Raising a lower bound with T1 and T2 operators, a few at a time: 6 electrons in 5 orbitals of the molecule BFH₂S (SMILES FBS) with its F–B–S–H5 dihedral at 180°

The molecule BFH₂S (SMILES FBS), turned about its B–S bond so that the dihedral F–B–S–H5 is 180° (from 0°). Bond lengths in Å: B–S 1.77; S–H5 1.33. We keep 6 electrons in 5 localized RHF/cc-pVDZ orbitals, and freeze the other 26. Filled in the mean field: 1 = σ(B–S), 2 = σ(S–H5), 3 = p(S). Empty: 4 = σ*(S–H5), 5 = σ*(B–S).

Let a_p and b_p remove an up and a down electron from orbital p, and E_pq = a_p†a_q + b_p†b_q. Then H = Σ h_pq E_pq + ½ Σ (pq|rs) (E_pq E_rs − δ_qr E_ps) is defined by these rounded integrals, with h_pq = h_qp and (pq|rs) = (qp|rs) = (rs|pq). Any others are set to zero. That can drop small repulsion integrals, apart from their mean field, which we add to h. With that and the rounding, this H is only a model of the active space. Energies are in millihartree.
h11 = −2933, h22 = −2815, h33 = −2399, h44 = −2026, h55 = −1849, h12 = −182, h14 = −84, h15 = 212, h24 = −186, h25 = 79, h45 = 15
(11|11) = 633, (11|22) = 371, (11|33) = 426, (11|44) = 362, (11|55) = 510, (22|22) = 633, (22|33) = 384, (22|44) = 546, (22|55) = 332, (33|33) = 440, (33|44) = 370, (33|55) = 372, (44|44) = 528, (44|55) = 325, (55|55) = 473
(12|12) = 18, (13|13) = 48, (14|14) = 19, (15|15) = 101, (23|23) = 24, (24|24) = 129, (25|25) = 13, (34|34) = 18, (35|35) = 18, (45|45) = 13
(11|12) = 9, (11|14) = 15, (11|15) = −4, (11|24) = 67, (11|25) = −28, (11|45) = −8, (22|12) = 33, (22|14) = 30, (22|15) = −61, (22|24) = −44, (22|25) = −16, (22|45) = −12, (33|12) = 11, (33|14) = 9, (33|15) = −56, (33|24) = 64, (33|25) = −10, (44|12) = 18, (44|14) = 17, (44|15) = −61, (44|24) = −54, (44|25) = −7, (44|45) = −3, (55|12) = 2, (55|14) = 7, (55|15) = 28, (55|24) = 55, (55|25) = −19
(12|14) = 16, (12|15) = −8, (12|25) = −11, (12|45) = −12, (13|23) = 12, (13|34) = 9, (13|35) = −15, (14|15) = −3, (14|24) = −3, (14|25) = −11, (14|45) = −13, (15|24) = −24, (15|25) = −5, (23|34) = 17, (23|35) = −5, (24|25) = −4, (24|45) = 4, (25|45) = 11, (34|35) = −5

E₀ is the lowest energy of this finite-basis H for N↑ = 3 up and N↓ = 3 down electrons. Write u_p = a_p†a_p and d_p = b_p†b_p for the occupations. ⟨H⟩ is linear in the moments, the expectation values of normal-ordered products, which make up the reduced density matrices (RDMs). As H is real, we can take the state to be real, so that a product and its adjoint have the same moment. We also average every state over exchanging up and down, so that ⟨d1⟩ = ⟨u1⟩ and so on. Minimizing ⟨H⟩ over all values of the moments that meet a chosen set of necessary conditions is a semidefinite program, and gives a lower bound (the variational 2-RDM method, or bootstrap).

The N-representability conditions that we impose are:
- Sum rules: ⟨(N↑ − 3)X⟩ = ⟨(N↓ − 3)X⟩ = 0, where X is 1, a_p†a_q or b_p†b_q.
- The square O†O has ⟨O†O⟩ ≥ 0 for every real combination O of the operators in a chosen basis, so that their moment matrix ⟨A†B⟩ is positive semidefinite. It has a block for each way of changing N↑ and N↓, up to exchanging them: a†a (with b†b and 1), a†b, aa, ba, a†a†, a†b†, a and a†. Complete blocks give the P (pair), Q (hole pair) and G (particle–hole) conditions.

For a cubic operator O, the three-body terms cancel in the anticommutator {O†, O} = O†O + OO†, which we take as its square. So ⟨{O†, O}⟩ ≥ 0 is one more condition on the same moments (Erdahl). Cubic operators in the basis get blocks of their own, with entries ⟨{A†, B}⟩. The blocks are a†aa (with b†ba) and b†aa, which if complete give the T2 condition, and aaa and baa, which give T1.

This H is small enough to diagonalize, so we do that first. To make a trial state, we take the main kets of the exact lowest state, and optimize and round their amplitudes. This trial state, which we don't normalize, gives an upper bound. In its kets, pq creates the singlet pair a_p†b_q† + a_q†b_p†, and pp creates a_p†b_p†.
ψ = 1000|11 22 33⟩ − 93|11 33 44⟩ − 60|22 33 55⟩ − 14|11 22 44⟩ − 13|11 22 55⟩ − 10|12 33 44⟩ − 10|12 33 45⟩ − 9|22 33 44⟩ − 8|12 33 55⟩ − 6|11 33 55⟩ + 6|33 44 55⟩ + 4|11 22 45⟩ + 4|15 24 33⟩ + 2|15 22 33⟩ + |11 44 55⟩
Its energy is U ≈ −10063.943, and its correlation energy, counted from its first ket, is 20. The orbitals hold 1.99, 1.98, 2.00, 0.02 and 0.01 electrons. By the gap we mean U minus the lower bound, and by a gain or loss a rise or fall of the lower bound. We also use E₀ to judge our progress and decide when to stop.

We start with every linear and quadratic operator in the basis. The bound is then −10064.613.

At each step we look for single operators or small groups that would rule out the current minimizer, and shortlist them, mainly by cheap estimates that use ψ. We try each candidate by solving again, and keep the one that raises the bound most per operator. Those that we show or work through are picked afterwards: the winner, and a sample that favours large gains and violations. Choices are made before rounding, and ties or very near ties are broken arbitrarily. Gains, losses and computed bounds follow from the rounded gaps, so a very small gain or loss shows as zero. Moments, matrix entries, weights and other diagnostics are each rounded from unrounded values, so they can disagree in the last digits, or show as zero when small. Numbers are computed in floating point unless they are called proved. Proved bounds are rounded outwards, and the windows between them come from the printed numbers, as do percentages. By the minimizer we mean the optimal moments, taken near their analytic centre if they aren't unique.

In tables, O combines the new operators, and perhaps some already in the basis, so that its square has a negative average at the minimizer.

Steps 1 to 5, showing only what we keep:
step | gap | add | O | ⟨{O†, O}⟩ | in ψ | gain
1 | 0.670 | b4†a5a1, b4†a4a2, b5†a4a1, b5†a5a2 | b4†a4a2 + 0.9 b4†a5a1 − 0.9 b5†a5a2 + 0.4 b5†a4a1 | −0.0015 | 0.00027 | 0.240
2 | 0.430 | b1†a2a1 | b1†a2a1 + 0.5 b4†a4a2 | −0.00016 | 0.000010 | 0.041
3 | 0.389 | b1†a5a4 | b5†a5a2 − 0.4 b4†a5a1 − 0.2 b5†a4a1 + 0.01 b1†a5a4 | −0.000045 | 0.000057 | 0.034
4 | 0.355 | b2†a5a4 | b4†a5a1 + b4†a4a2 + 0.2 b5†a4a1 − 0.01 b1†a5a4 + 0.01 b2†a5a4 | −0.000089 | 0.00017 | 0.027
5 | 0.328 | b4†a5a2, b5†a5a1, b5†a4a2 | b5†a5a1 + 0.6 b5†a4a2 − 0.5 b4†a5a1 + 0.4 b4†a5a2 − 0.03 b2†a5a4 | −0.00030 | 0.000085 | 0.083

The dual solution is a certificate: it writes ⟨H⟩ as the bound plus nonnegative terms, such as weighted squares. A term's slack is its value in ψ, so the slacks add up to the gap and show where the bound, or ψ, falls short. In a tight certificate, an operator's square can therefore have a large weight only if the operator nearly annihilates ψ. A certificate's split into squares isn't unique, so squares that we quote in different places can come from different splits. If a square averages to −v at the minimizer, forcing it up to zero should raise the bound by about kv²/2, where k is its stiffness. A new operator often gains more than that, since it allows other squares too. One extra solve gives the stiffness of every square: 1/k = gᵀ(∇²Φ)⁻¹g, where g is the gradient of that average with respect to the independent moments, and Φ = −μ Σ log det is the interior-point solver's barrier, summed over the blocks and scalar inequalities, at the central path's point with μ = gap/200.

Step 6. The gap is 0.245. We try 25 candidates, and show 7.
Terms with most slack, taking at most one from each block: the square of a2†a4 + b2†b4 + 0.69 a1†a5 + 0.69 b1†b5 + … with weight 175 has 0.06; the square of b4†a5a1 + b1†a2a1 − 0.91 b5†a5a2 + 0.7 b4†a4a2 + … with weight 162 has 0.029; the square of b4a4 + 0.93 b5a5 + 0.1 b2a2 − 0.07 b5a4 + … with weight 244 has 0.017.
add | lowest eigenvector of the enlarged matrix | eigenvalue −v | eigenvector's square in ψ | k | kv²/2 | gain
b3†b1a3 | b3†b1a3 | −0.000027 | 0 | 450000 | <0.001 | 0.001
b1†a5a1 | 0.6 b1†a2a1 + 0.5 b5†a5a1 − 0.4 b1†a5a1 + 0.3 b5†a5a2 + … | −0.000078 | 0.000068 | 2100000 | 0.006 | 0.011
b1†a4a2 | 0.7 b1†a4a2 − 0.5 b1†a2a1 − 0.3 b4†a4a2 − 0.2 b4†a5a1 + … | −0.00013 | 0.000069 | 870000 | 0.007 | 0.018
b1†a5a2 | 0.8 b5†a5a2 + 0.5 b1†a2a1 − 0.3 b4†a4a2 − 0.03 b1†a5a2 + … | −0.000011 | 0.000026 | 9000000 | 0.001 | 0.003
b1†a5a2, b2†a4a2 | 0.5 b4†a4a2 + 0.5 b2†a4a2 − 0.4 b5†a5a2 + 0.3 b1†a2a1 + … | −0.00014 | 0.00010 | 1600000 | 0.016 | 0.027
b4†a4a1 | 0.9 b4†a4a1 − 0.2 b4†a5a2 + 0.2 b4†a5a1 + 0.2 b4†a4a2 + … | −0.00025 | 0.000006 | 790000 | 0.025 | 0.034
b2a4a2, b4a4a2, b3a4a3 | 0.9 b2a4a2 − 0.3 b4a4a2 − 0.2 b3a4a3 | −0.000075 | 0.00016 | 1600000 | 0.005 | 0.005
We keep b4†a4a1, which takes two electrons from σ(B–S) and σ*(S–H5) and puts one into σ*(S–H5).

Step 7. The gap is 0.211. We try 23 candidates, and show 10.
Slack in each block or other part of the certificate, leaving out any that rounds to zero: a†a 0.099, a†b 0.012, ba 0.029, a†a† 0.018, a†b† 0.029, b†aa 0.024.
(a) The minimizer has ⟨u4d5⟩ = 0.00064 (0.00034 in ψ). For A = b1†a2a1, B = b3†a3a1, C = b4†a5a1 and D = b2†a5a4,
⟨{A†, A}⟩ = ⟨u1⟩ + ⟨u1u2⟩ − ⟨u1d1⟩ − ⟨u1d2⟩ = 0.000070
⟨{A†, B}⟩ = −⟨a1†b3†b2a3⟩ = −0.000046, ⟨{B†, B}⟩ = ⟨u3⟩ + ⟨u1u3⟩ − ⟨u1d3⟩ − ⟨u3d3⟩ = 0.000048
⟨{A†, C}⟩ = −⟨a1†b5†b2a4⟩ = −0.000119, ⟨{B†, C}⟩ = −⟨a3†b4†b3a5⟩ = −0.000053, ⟨{C†, C}⟩ = ⟨u4⟩ + ⟨u1u5⟩ − ⟨u1d4⟩ − ⟨u4d5⟩ = 0.00037
⟨{A†, D}⟩ = 0, ⟨{B†, D}⟩ = 0, ⟨{C†, D}⟩ = −⟨a1†b2†b4a4⟩ = −0.0106, ⟨{D†, D}⟩ = ⟨u2⟩ − ⟨u2d4⟩ − ⟨u2d5⟩ + ⟨u4u5⟩ = 0.99
So O = A + 0.9B + 0.6C + 0.01D has ⟨{O†, O}⟩ = −0.000069, against 0.00011 in ψ.
Adding b3†a3a1 would give the enlarged matrix the lowest eigenvalue −0.000061, whose eigenvector's square has stiffness 750000, which suggests a gain of 0.001. It gains 0.002.
(b) The minimizer has ⟨u4d5⟩ = 0.00064 (0.00034 in ψ). For A = b5†a5a4, B = b5†a5a2 and C = b5†a4a1,
⟨{A†, A}⟩ = ⟨u5⟩ + ⟨u4u5⟩ − ⟨u4d5⟩ − ⟨u5d5⟩ = 0
⟨{A†, B}⟩ = ⟨u5a2†a4⟩ − ⟨d5a2†a4⟩ = 0.00007, ⟨{B†, B}⟩ = ⟨u5⟩ + ⟨u2u5⟩ − ⟨u2d5⟩ − ⟨u5d5⟩ = 0.00048
⟨{A†, C}⟩ = −⟨u4a1†a5⟩ + ⟨d5a1†a5⟩ = −0.00027, ⟨{B†, C}⟩ = ⟨a1†a4†a5a2⟩ = 0.00231, ⟨{C†, C}⟩ = ⟨u5⟩ + ⟨u1u4⟩ − ⟨u1d5⟩ − ⟨u4d5⟩ = 0.0124
So O = A − 0.8B + 0.2C has ⟨{O†, O}⟩ = −0.00016, against 0.00010 in ψ.
Adding b5†a5a4 would give eigenvalue −0.00020 and stiffness 940000, so we expect 0.019. It gains 0.020.
Gains from other candidates: b1†b4a1 and b2†b5a1 → 0.000; b1†a4a1 → 0.003; b2†a2a1 → 0.006; b2†a4a2 → 0.008; b2†a5a2 → 0.003; b3†a4a3 → 0.001; b4†a5a4 → 0.012; b1a5a1 and b3a5a3 → 0.000.
We keep b5†a5a4, which takes two electrons from σ*(S–H5) and σ*(B–S) and puts one into σ*(B–S).

Step 8. The gap is 0.191. We try 22 candidates, and show 8.
(a) The minimizer has ⟨u2a1†a5⟩ = 0.0027 (0.0019 in ψ; coefficient −200 in ⟨H⟩, counting every term with this moment). For A = b2†a4a2, B = b1†a2a1, C = b1†a5a2 and D = b4†a2a1,
⟨{A†, A}⟩ = ⟨u2⟩ + ⟨u2u4⟩ − ⟨u2d2⟩ − ⟨u2d4⟩ = 0.000423
⟨{A†, B}⟩ = ⟨a1†b2†b1a4⟩ = −0.000115, ⟨{B†, B}⟩ = ⟨u1⟩ + ⟨u1u2⟩ − ⟨u1d1⟩ − ⟨u1d2⟩ = 0.00006
⟨{A†, C}⟩ = −⟨a1†b4†b5a2⟩ = −0.00185, ⟨{B†, C}⟩ = ⟨d1a1†a5⟩ − ⟨u2a1†a5⟩ = 0.00009, ⟨{C†, C}⟩ = ⟨u1⟩ − ⟨u1d2⟩ − ⟨u1d5⟩ + ⟨u2u5⟩ = 0.0120
⟨{A†, D}⟩ = ⟨a1†b2†b4a4⟩ = 0.0106, ⟨{B†, D}⟩ = ⟨a1†a4⟩ − ⟨d1a1†a4⟩ − ⟨d2a1†a4⟩ = −0.0008, ⟨{C†, D}⟩ = ⟨a1†b1†b5a4⟩ = 0.000, ⟨{D†, D}⟩ = ⟨u4⟩ + ⟨u1u2⟩ − ⟨u1d4⟩ − ⟨u2d4⟩ = 0.99
So O = A + 0.8B + 0.15C − 0.01D has ⟨{O†, O}⟩ = −0.000086, against 0.00010 in ψ.
Adding b1†a5a2, b2†a4a2 and b4†a2a1 would give eigenvalue −0.00015 and stiffness 1600000, so we expect 0.018. They gain 0.026, and separately they gain 0.002, 0.013 and 0.000.
(b) The minimizer has ⟨d1a1†a4⟩ = 0.0008 (0.0000 in ψ; coefficient 60 in ⟨H⟩). For A = b1†a4a2 and B = b1†a2a1,
⟨{A†, A}⟩ = ⟨u1⟩ − ⟨u1d2⟩ − ⟨u1d4⟩ + ⟨u2u4⟩ = −0.000024
⟨{A†, B}⟩ = ⟨d1a1†a4⟩ − ⟨u2a1†a4⟩ = 0.000055, ⟨{B†, B}⟩ = ⟨u1⟩ + ⟨u1u2⟩ − ⟨u1d1⟩ − ⟨u1d2⟩ = 0.00006
So O = A − 0.5B has ⟨{O†, O}⟩ = −0.000064, against 0.00012 in ψ.
Adding b1†a4a2 would give eigenvalue −0.000091 and stiffness 1200000, so we expect 0.005. It gains 0.010.
(c) For A = b2†b5a1 and B = a2†a5a1,
⟨{A†, A}⟩ = ⟨u2⟩ − ⟨u1d2⟩ + ⟨u1d5⟩ − ⟨u2u5⟩ = 0.000002
⟨{A†, B}⟩ = ⟨a2†b5†b2a5⟩ = −0.00014, ⟨{B†, B}⟩ = ⟨u2⟩ − ⟨u1u2⟩ + ⟨u1u5⟩ − ⟨u2u5⟩ = 0.00040
So O = A + 0.3B has ⟨{O†, O}⟩ = −0.000046, against 0.00015 in ψ.
Adding a2†a5a1 and b2†b5a1 would give eigenvalue −0.000042 and stiffness 1400000, so we expect 0.001. They gain 0.002, though neither helps alone.
Gains from other candidates: b1†a4a1 → 0.006; b2†a5a1 → 0.021; b3†a3a2 → 0.003; b3†a4a3 → 0.001; b3†a5a3 → 0.001.
We keep b2†a5a1, which takes two electrons from σ(B–S) and σ*(B–S) and puts one into σ(S–H5). Since b2†a5a1 takes an electron from the nearly empty σ*(B–S), and its adjoint puts an electron into the nearly full σ(B–S), both nearly annihilate ψ, and its square averages to only 0.0001 there. The new certificate has b2†a5a1 in the square of b2†a5a1 + 0.88 b5†a5a4 + 0.45 b5†a5a2 − 0.27 b4†a5a1 + …, with weight 166, and its cross terms with b2†a5a1 supply 91 of the coefficient 268 of ⟨d1a2†a4⟩ in ⟨H⟩.

Step 9. The gap is 0.170. We try 19 candidates.
As a check, we then solve for each operator not yet in block b†aa, with these gains: b1†a3a1 → 0.000; b1†a4a1 → 0.006; b1†a5a1 → 0.016; b1†a3a2 → 0.000; b1†a4a2 → 0.011; b1†a5a2 → 0.002; b1†a4a3 → 0.000; b1†a5a3 → 0.000; b2†a2a1 → 0.013; b2†a3a1 → 0.000; b2†a4a1 → 0.000; b2†a3a2 → 0.000; b2†a4a2 → 0.011; b2†a5a2 → 0.004; b2†a4a3 → 0.000; b2†a5a3 → 0.000; b3†a2a1 → 0.000; b3†a3a1 → 0.001; b3†a4a1 → 0.000; b3†a5a1 → 0.000; b3†a3a2 → 0.002; b3†a4a2 → 0.000; b3†a5a2 → 0.000; b3†a4a3 → 0.001; b3†a5a3 → 0.002; b3†a5a4 → 0.000; b4†a2a1 → 0.000; b4†a3a1 → 0.000; b4†a3a2 → 0.000; b4†a4a3 → 0.000; b4†a5a3 → 0.000; b4†a5a4 → 0.008; b5†a2a1 → 0.001; b5†a3a1 → 0.000; b5†a3a2 → 0.000; b5†a4a3 → 0.000; b5†a5a3 → 0.000.
The best of these is also the best of our candidates. We keep b1†a5a1, which takes two electrons from σ(B–S) and σ*(B–S) and puts one into σ(B–S).

Step 10. The gap is 0.154. We try 21 candidates, and show 8.
Terms with most slack: the square of a2†a4 + b2†b4 − 0.18 u2 + 0.31 + … with weight 239 has 0.019; the square of a2†a4† − 0.69 a1†a5† + 0.16 a1†a4† − 0.11 a2†a5† + … with weight 582 has 0.017; the square of a1†b1† + 0.88 a1†b2† + 0.88 a2†b1† + 0.55 a2†b2† + … with weight 87 has 0.013.
The minimizer has ⟨a1†b4†b5a2⟩ = 0.00181 (0.00151 in ψ; coefficient −48 in ⟨H⟩). For A = b2†a4a2, B = b1†a2a1, C = b1†a5a2 and D = b4†a2a1,
⟨{A†, A}⟩ = ⟨u2⟩ + ⟨u2u4⟩ − ⟨u2d2⟩ − ⟨u2d4⟩ = 0.000398
⟨{A†, B}⟩ = ⟨a1†b2†b1a4⟩ = −0.000079, ⟨{B†, B}⟩ = ⟨u1⟩ + ⟨u1u2⟩ − ⟨u1d1⟩ − ⟨u1d2⟩ = 0.000034
⟨{A†, C}⟩ = −⟨a1†b4†b5a2⟩ = −0.00181, ⟨{B†, C}⟩ = ⟨d1a1†a5⟩ − ⟨u2a1†a5⟩ = 0.00008, ⟨{C†, C}⟩ = ⟨u1⟩ − ⟨u1d2⟩ − ⟨u1d5⟩ + ⟨u2u5⟩ = 0.0120
⟨{A†, D}⟩ = ⟨a1†b2†b4a4⟩ = 0.0105, ⟨{B†, D}⟩ = ⟨a1†a4⟩ − ⟨d1a1†a4⟩ − ⟨d2a1†a4⟩ = −0.0004, ⟨{C†, D}⟩ = ⟨a1†b1†b5a4⟩ = 0.000, ⟨{D†, D}⟩ = ⟨u4⟩ + ⟨u1u2⟩ − ⟨u1d4⟩ − ⟨u2d4⟩ = 0.99
So O = A + 0.8B + 0.14C − 0.01D has ⟨{O†, O}⟩ = −0.000065, against 0.000093 in ψ.
Adding b1†a5a2, b2†a4a2 and b4†a2a1 would give eigenvalue −0.00014 and stiffness 1900000, so we expect 0.019. They gain 0.028, and separately they gain 0.001, 0.007 and 0.002.
Other candidates:
add | eigenvector | −v | in ψ | k | kv²/2 | gain
b1†a4a2 | 0.8 b1†a4a2 − 0.4 b4†a4a2 + 0.3 b5†a4a2 − 0.2 b4†a4a1 + … | −0.000082 | 0.000050 | 2400000 | 0.008 | 0.011
b2†a2a1 | 0.8 b2†a2a1 + 0.5 b1†a2a1 − 0.3 b5†a5a1 − 0.2 b2†a5a1 + … | −0.00010 | 0.000008 | 1600000 | 0.008 | 0.012
b2†a4a2 | 0.5 b4†a4a2 + 0.5 b5†a5a4 + 0.4 b2†a4a2 + 0.4 b1†a2a1 + … | −0.000063 | 0.000055 | 2700000 | 0.005 | 0.007
b2†a4a2, b4†a2a1, b5†a2a1 | 0.7 b2†a4a2 − 0.4 b1†a5a1 + 0.4 b4†a4a2 + 0.3 b1†a2a1 + … | −0.00016 | 0.000024 | 2300000 | 0.029 | 0.044
b2†a5a2 | 0.6 b1†a5a1 + 0.5 b2†a5a2 + 0.4 b4†a4a1 + 0.3 b2†a5a1 + … | −0.000043 | 0.000029 | 2900000 | 0.003 | 0.004
b3†a3a1 | 0.6 b4†a5a1 + 0.4 b3†a3a1 + 0.3 b4†a4a2 − 0.3 b5†a5a2 + … | −0.000021 | 0.000033 | 1800000 | <0.001 | 0.001
b5†a2a1 | 0.5 b4†a4a1 + 0.4 b5†a5a2 − 0.4 b5†a5a1 + 0.003 b5†a2a1 + … | −0.0000046 | 0.000010 | 31000000 | <0.001 | 0.001
We keep b2†a4a2, b4†a2a1 and b5†a2a1.

Step 11. The gap is 0.110. We try 18 candidates, and show 6.
Terms with most slack: the square of b4†a5a1 − 0.72 b5†a4a2 + 0.54 b4†a4a2 − 0.54 b5†a5a1 + … with weight 235 has 0.018; the square of a2†a4† − 0.67 a1†a5† + 0.17 a1†a4† − 0.11 a1†a2† + … with weight 404 has 0.012; the square of a2†a4 + b2†b4 − 0.26 a1†a5 − 0.26 b1†b5 + … with weight 281 has 0.012.
add | eigenvector | −v | in ψ | k | kv²/2 | gain
b1†a4a1 | 0.7 b1†a4a1 + 0.4 b2†a4a2 + 0.3 b2†a5a1 + 0.3 b1†a5a1 + … | −0.000043 | 0.0000056 | 2300000 | 0.002 | 0.005
b1†a4a2 | 0.9 b1†a4a2 + 0.3 b5†a4a2 − 0.2 b4†a4a2 − 0.2 b1†a2a1 + … | −0.000080 | 0.000025 | 2200000 | 0.007 | 0.010
b1†a5a2 | 0.6 b4†a4a1 + 0.4 b2†a4a2 + 0.4 b2†a5a1 + 0.07 b1†a5a2 + … | −0.000011 | 0.000011 | 13000000 | 0.001 | 0.003
b2†a2a1 | 0.8 b2†a2a1 + 0.6 b1†a2a1 − 0.2 b4†a4a1 − 0.2 b2†a4a2 + … | −0.00011 | 0.000008 | 2400000 | 0.015 | 0.020
b3†a3a1 | 0.5 b2†a5a1 + 0.5 b3†a3a1 − 0.4 b4†a4a1 + 0.3 b5†a5a4 + … | −0.000023 | 0.0000079 | 960000 | <0.001 | 0.002
b1a5a4, b2a5a4 | 0.9 b2a5a4 + 0.4 b1a5a4 | −0.0000028 | 0.000032 | 2900000 | <0.001 | 0.000
We keep b2†a2a1, which takes two electrons from σ(B–S) and σ(S–H5) and puts one into σ(S–H5).

Step 12. The gap is 0.090. We try 16 candidates, and show 7.
add | eigenvector | −v | in ψ | k | kv²/2 | gain
a1†a4a2, b1†b5a1, b1†b4a2 | b1†b4a2 − 0.3 b1†b5a1 + 0.1 a1†a4a2 | −0.000045 | 0.000058 | 2000000 | 0.002 | 0.003
b1†a4a1 | 0.7 b1†a4a1 + 0.5 b1†a5a1 + 0.4 b2†a5a1 + 0.2 b2†a2a1 + … | −0.000049 | 0.0000051 | 4600000 | 0.006 | 0.011
b1†a4a2 | 0.8 b1†a4a2 − 0.3 b1†a2a1 − 0.3 b4†a4a2 + 0.2 b5†a4a2 + … | −0.000054 | 0.000012 | 2900000 | 0.004 | 0.009
b1†a5a2 | 0.7 b2†a5a1 + 0.4 b4†a4a1 + 0.3 b5†a5a4 + 0.06 b1†a5a2 + … | −0.0000082 | 0.0000049 | 17000000 | 0.001 | 0.002
b2†a5a2 | 0.7 b2†a5a2 + 0.5 b2†a4a2 + 0.4 b1†a5a1 + 0.2 b1†a2a1 + … | −0.000059 | 0.0000095 | 2400000 | 0.004 | 0.007
b3†a3a2 | 0.5 b3†a3a2 + 0.5 b2†a2a1 − 0.5 b2†a4a2 + 0.4 b1†a5a1 + … | −0.000025 | 0.0000063 | 1600000 | 0.001 | 0.003
b4†a5a4 | 0.8 b4†a5a4 − 0.6 b5†a5a4 − 0.1 b1†a5a1 + 0.09 b5†a5a2 + … | −0.000054 | 0.0000076 | 3000000 | 0.004 | 0.006
We keep b1†a4a1, which takes two electrons from σ(B–S) and σ*(S–H5) and puts one into σ(B–S). To see why b1†a4a1 and b5†a2a1 go together, note that b1†a4a1|12 33 45⟩ = b5†a2a1|11 22 33⟩ and b1†a4a1|15 24 33⟩ = −b5†a2a1|11 22 33⟩. In ψ, |12 33 45⟩, |15 24 33⟩ and |11 22 33⟩ have amplitudes −10, 4 and 1000, so they cancel in b1†a4a1 + 0.014 b5†a2a1. Its square averages to 0.00036 in ψ, against 0.00055 for b1†a4a1 alone. The new certificate has b1†a4a1 in the square of b1†a4a1 + 0.97 b1†a5a1 + 0.87 b2†a5a1 + 0.58 b2†a2a1 + …, with weight 112.

Step 13. The gap is 0.079. We try 17 candidates, and show 7.
Terms with most slack: the square of b5†a5a2 − 0.74 b4†a5a1 + 0.69 b4†a4a1 − 0.49 b2†a2a1 + … with weight 189 has 0.010; the square of a1†b1† + 0.55 a1†b2† + 0.55 a2†b1† + 0.45 a2†b2† + … with weight 227 has 0.010; the square of b4a4 + 0.79 b5a5 + 0.1 b2a2 − 0.09 b5a4 + … with weight 335 has 0.009.
add | eigenvector | −v | in ψ | k | kv²/2 | gain
b1†a4a2 | 0.8 b1†a4a2 − 0.4 b1†a5a1 + 0.2 b5†a4a2 + 0.2 b2†a5a1 + … | −0.000048 | 0.0000089 | 4500000 | 0.005 | 0.009
b2†a4a1 | 0.6 b2†a2a1 + 0.5 b1†a5a1 − 0.5 b2†a5a1 + 0.1 b2†a4a1 + … | −0.000033 | 0.0000082 | 6500000 | 0.004 | 0.006
b2†a5a2 | 0.7 b2†a5a2 + 0.5 b2†a4a2 − 0.3 b2†a5a1 − 0.2 b4†a4a1 + … | −0.000058 | 0.000010 | 4200000 | 0.007 | 0.011
b3†a3a2 | 0.6 b3†a3a2 + 0.4 b5†a5a2 + 0.4 b2†a2a1 + 0.3 b5†a4a2 + … | −0.000031 | 0.0000033 | 800000 | <0.001 | 0.001
b3†a5a3 | 0.6 b5†a5a2 + 0.6 b3†a5a3 + 0.3 b5†a5a4 − 0.2 b4†a5a1 + … | −0.000025 | 0.0000055 | 2300000 | 0.001 | 0.002
b4†a5a4 | 0.8 b4†a5a4 − 0.5 b5†a5a4 + 0.2 b5†a5a2 − 0.2 b4†a4a2 + … | −0.000050 | 0.0000069 | 3100000 | 0.004 | 0.006
b4a5a2, b2a5a4 | b2a5a4 − 0.2 b4a5a2 | −0.0000063 | 0.0000023 | 5400000 | <0.001 | 0.000
We keep b2†a5a2, which takes two electrons from σ(S–H5) and σ*(B–S) and puts one into σ(S–H5). Note that b2†a5a2|12 33 45⟩ = −b4†a2a1|11 22 33⟩ and b2†a5a2|15 24 33⟩ = b4†a2a1|11 22 33⟩. In ψ, |12 33 45⟩, |15 24 33⟩ and |11 22 33⟩ have amplitudes −10, 4 and 1000, so they cancel in b2†a5a2 − 0.014 b4†a2a1. Its square averages to 0.00035 in ψ, against 0.00055 for b2†a5a2 alone. The new certificate has b2†a5a2 in the square of b2†a5a2 − 0.5 b1†a4a1 + 0.47 b1†a5a1 + 0.43 b2†a4a2 + …, with weight 209.

Step 14. The gap is 0.068. We try 16 candidates, and show 6.
Slack by part: a†a 0.008, a†b 0.001, ba 0.011, a†a† 0.006, a†b† 0.021, b†aa 0.021.
add | eigenvector | −v | in ψ | k | kv²/2 | gain
b1†a4a2 | 0.8 b1†a4a2 + 0.3 b2†a5a2 − 0.2 b1†a2a1 − 0.2 b1†a4a1 + … | −0.000067 | 0.0000062 | 4400000 | 0.010 | 0.010
b1†a5a2 | 0.7 b1†a4a1 − 0.5 b2†a5a2 − 0.3 b2†a4a2 − 0.1 b1†a5a2 + … | −0.000025 | 0.0000026 | 13000000 | 0.004 | 0.007
b2†a4a1 | 0.7 b2†a5a2 + 0.4 b2†a5a1 − 0.3 b2†a2a1 − 0.2 b2†a4a1 + … | −0.000048 | 0.0000057 | 7000000 | 0.008 | 0.011
b3†a4a3 | 0.5 b3†a4a3 − 0.4 b4†a4a2 − 0.4 b2†a4a2 − 0.3 b4†a4a1 + … | −0.000017 | 0.0000012 | 1700000 | <0.001 | 0.000
b4†a5a4 | 0.7 b4†a5a4 − 0.3 b5†a5a4 + 0.3 b5†a4a2 − 0.3 b1†a5a1 + … | −0.000026 | 0.0000032 | 5400000 | 0.002 | 0.003
b4a4a1, b2a5a4 | b2a5a4 − 0.05 b4a4a1 | −0.0000032 | 0.0000023 | 5400000 | <0.001 | 0.000
We keep b2†a4a1, which takes two electrons from σ(B–S) and σ*(S–H5) and puts one into σ(S–H5). Since b2†a4a1 puts an electron into the nearly full σ(S–H5), and its adjoint puts an electron into the nearly full σ(B–S), both nearly annihilate ψ, and its square averages to only 0.012 there. The new certificate has b2†a4a1 in the square of b2†a5a2 − 0.72 b1†a4a1 + 0.35 b2†a4a2 − 0.24 b1†a5a1 − 0.14 b2†a4a1 + …, with weight 357, and its cross terms with b2†a4a1 supply −24 of the coefficient −48 of ⟨a1†b4†b5a2⟩ in ⟨H⟩.

With 21 operators added, the bound is −10064.000 and the gap is 0.057. We stop here, because little is left to gain in this way.

To judge what completing one block would gain, we can add up kv²/2 over the negative eigenvectors that it would have at the last minimizer:
block | lowest eigenvalue | Σ kv²/2 | gain
a†aa | −0.00013 | 0.16 | 0.041
b†aa | −0.000082 | 0.031 | 0.030
aaa | 0 | 0 | 0.000
baa | −0.000078 | 0.039 | 0.027
Completing every cubic block would leave a gap of 0.016.

The sum-of-squares certificate for the conditions that we chose, rounded to rational numbers and verified in exact arithmetic, proves E₀ ≥ −10064.001. These are some of its main squares:
weight | operator | slack
918 | a1†b1† + 0.15 a1†b2† + 0.15 a2†b1† + 0.06 a5†b5† + … | 0.005
866 | a2†b2† + 0.12 a1†b2† + 0.12 a2†b1† + 0.09 a4†b4† + … | 0.003
423 | b2†a5a2 − 0.68 b1†a4a1 + 0.27 b2†a4a2 − 0.17 b2†a5a1 + … | 0.002
257 | b1†a5a1 − 0.57 b2†a4a2 + 0.45 b2†a2a1 − 0.36 b5†a5a1 + … | 0.001
213 | b4†a4a1 − 0.66 b2†a2a1 − 0.54 b5†a4a2 − 0.38 b4†a5a2 + … | 0.002
155 | b4†a4a2 + 0.75 b2†a4a2 + 0.73 b4†a5a1 − 0.63 b5†a4a2 + … | 0.003
Note that a2†b2†|11 33 44⟩ = a4†b4†|11 22 33⟩. These kets have amplitudes −93 and 1000 in ψ, so they cancel in a2†b2† + 0.093 a4†b4†. Its square averages to 0.000037 in ψ, against 0.0086 for a2†b2† alone.

With the trial state, we have proved −10064.001 ≤ E₀ ≤ −10063.942, a window of 0.059, or 0.30% of ψ's correlation energy. Our earlier diagonalization gave E₀ ≈ −10063.958, so the lower bound is off by 0.043 and the upper by 0.016.